Bounds on BLiH⁷⁺ (line with spacings R and 3R/2, R = 0.8 bohr) carried over from other molecules

Two electrons move in the continuum around fixed nuclei: Li, B and H lie on a line in that order, with spacings R and 3R/2, where R = 0.8. In atomic units Ĥ = h₁ + h₂ + 1/r₁₂, with h = −∇²/2 − 3/r_Li − 5/r_B − 1/r_H. Energies omit the nuclear repulsion, 15/0.8 + 5/1.2 + 3/2 ≈ 24.417. The point group is C∞v, of whose rotations about the z axis only multiples of 45° are used to sort the states. How well do certified results for other charges and sizes bound the energy E of its lowest singlet and triplet, with no new integral?

Bounds are rounded outwards (lower ones down, upper ones up), with L/κ and its weighted sum rounded down. Percentages come from the printed numbers.

Let another molecule have the certified lower bound L, and fit on some of these centres when enlarged κ times. Scaling gives κT − ΣZ/r + 1/r₁₂ ≥ L/κ with its charges Z, where T is the kinetic energy. From a library of solved molecules of comparable charge and size, a linear program picks some, with weights w that use no more repulsion than Ĥ has (Σw ≤ 1), and leave a share t = 1 − Σwκ ≥ 0 of T. If charges totalling z are still missing, they and tT are bounded like a hydrogenic atom, which costs z²/t for singlets and 5z²/(8t) for triplets. Then E is at least Σ wL/κ less that cost. Each row names a molecule, its charges and the centres that it is put on, and κ is the first two centres' distance here over that in the molecule (rounded up if irrational).

singlets of diatomics | L | κ | Z at Li | Z at B | Z at H | L/κ | w
LiHe³⁺ (3, 2) on B, Li | −10.109 | 0.8/1.5 = 8/15 | 2 | 3 | 0 | −18.955 | 7/18
CB⁹⁺ (6, 5) on B, Li | −51.191 | 0.8/0.6 = 4/3 | 5 | 6 | 0 | −38.394 | 4/9
NC¹¹⁺ (7, 6) on B, H | −56.939 | 1.2/1 = 1.2 | 0 | 7 | 6 | −47.450 | 1/6
weighted sum |  | 1 | 3 | 5 | 1 | −32.3438 | 1

No charge is missing, so E ≥ −32.3438.

singlets of up to three centres | L | κ | Z at Li | Z at B | Z at H | L/κ | w
BeHe₂⁶⁺ (2, 4, 2) on Li, B, H | −20.395 | 0.8/1 = 0.8 | 2 | 4 | 2 | −25.494 | 0.4
BeLiH⁶⁺ (3, 4, 1) on Li, B, H | −21.423 | 0.8/1 = 0.8 | 3 | 4 | 1 | −26.779 | 0.2
BLi⁶⁺ (5, 3) on B, Li | −29.883 | 0.8/0.8 = 1 | 3 | 5 | 0 | −29.883 | 0.2
OB¹¹⁺ (8, 5) on B, Li | −80.049 | 0.8/0.5 = 1.6 | 5 | 8 | 0 | −50.031 | 0.2
weighted sum |  | 1 | 3 | 5 | 1 | −31.5362 | 1

No charge is missing, so E ≥ −31.5362. From above, the library's best singlet trial function for this shape, that of BeHeH⁵⁺ (2, 4, 1) on Li, B, H, with κ = 0.8, has T ≤ 13.463, 1/r₁₂ ≤ 2.152 and Σ1/r ≥ 2.163 at Li, 7.269 at B and 1.297 at H, so E ≤ 13.463/0.8² + (2.152 − 3·2.163 − 5·7.269 − 1.297)/0.8 ≤ −31.437.

triplets of diatomics | L | κ | Z at Li | Z at B | Z at H | L/κ | w
LiHe³⁺ (3, 2) on B, Li | −9.062 | 0.8/1.5 = 8/15 | 2 | 3 | 0 | −16.992 | 1/12
Li₂⁴⁺ (3, 3) on Li, B | −12.860 | 0.8/1.25 = 0.64 | 3 | 3 | 0 | −20.094 | 0.25
CBe⁸⁺ (6, 4) on B, H | −33.279 | 1.2/1.25 = 0.96 | 0 | 6 | 4 | −34.666 | 0.25
CB⁹⁺ (6, 5) on B, Li | −46.157 | 0.8/0.6 = 4/3 | 5 | 6 | 0 | −34.618 | 5/12
weighted sum |  | 1 | 3 | 5 | 1 | −29.5302 | 1

No charge is missing, so E ≥ −29.5302.

triplets of up to three centres | L | κ | Z at Li | Z at B | Z at H | L/κ | w
LiHeH⁴⁺ (2, 3, 1) on Li, B, H | −10.297 | 0.8/1.25 = 0.64 | 2 | 3 | 1 | −16.090 | 5/24
BeHe₂⁶⁺ (2, 4, 2) on Li, B, H | −16.701 | 0.8/1 = 0.8 | 2 | 4 | 2 | −20.877 | 1/3
BeLiH⁶⁺ (3, 4, 1) on Li, B, H | −19.277 | 0.8/1 = 0.8 | 3 | 4 | 1 | −24.097 | 0.125
NBe⁹⁺ (7, 4) on B, Li | −48.038 | 0.8/0.6 = 4/3 | 4 | 7 | 0 | −36.029 | 0.125
OB¹¹⁺ (8, 5) on B, Li | −66.849 | 0.8/0.5 = 1.6 | 5 | 8 | 0 | −41.781 | 5/24
weighted sum |  | 1 | 3 | 5 | 1 | −26.5313 | 1

No charge is missing, so E ≥ −26.5313. From above, the library's best triplet trial function for this shape, that of LiHeH⁴⁺ (2, 3, 1) on Li, B, H, with κ = 0.64, has T ≤ 7.394, 1/r₁₂ ≤ 0.761 and Σ1/r ≥ 2.960 at Li, 3.884 at B and 0.875 at H, so E ≤ 7.394/0.64² + (0.761 − 3·2.960 − 5·3.884 − 0.875)/0.64 ≤ −26.345.

Solving this system directly shows the losses. In brackets is each bound's distance from the direct upper bound, relative to the ionization energy (the ion's ground energy, from a separate trial function, less this level's upper bound: −17.182 + 31.478 = 14.296 for ¹Σ⁺, −17.182 + 26.427 = 9.245 for ³Σ⁺):

spin | direct enclosure | direct, without electron repulsion | carried lower bounds | carried upper bound
singlet | [−31.4785498, −31.4785262] | −34.376 (20%) | −32.3438 (6.1%), −31.5362 (0.40%) | −31.437 (0.29%)
triplet | [−26.4279646, −26.4278669] | −27.688 (14%) | −29.5302 (34%), −26.5313 (1.1%) | −26.345 (0.90%)

The carried bounds alone put the triplet at least 4.9057 above the singlet.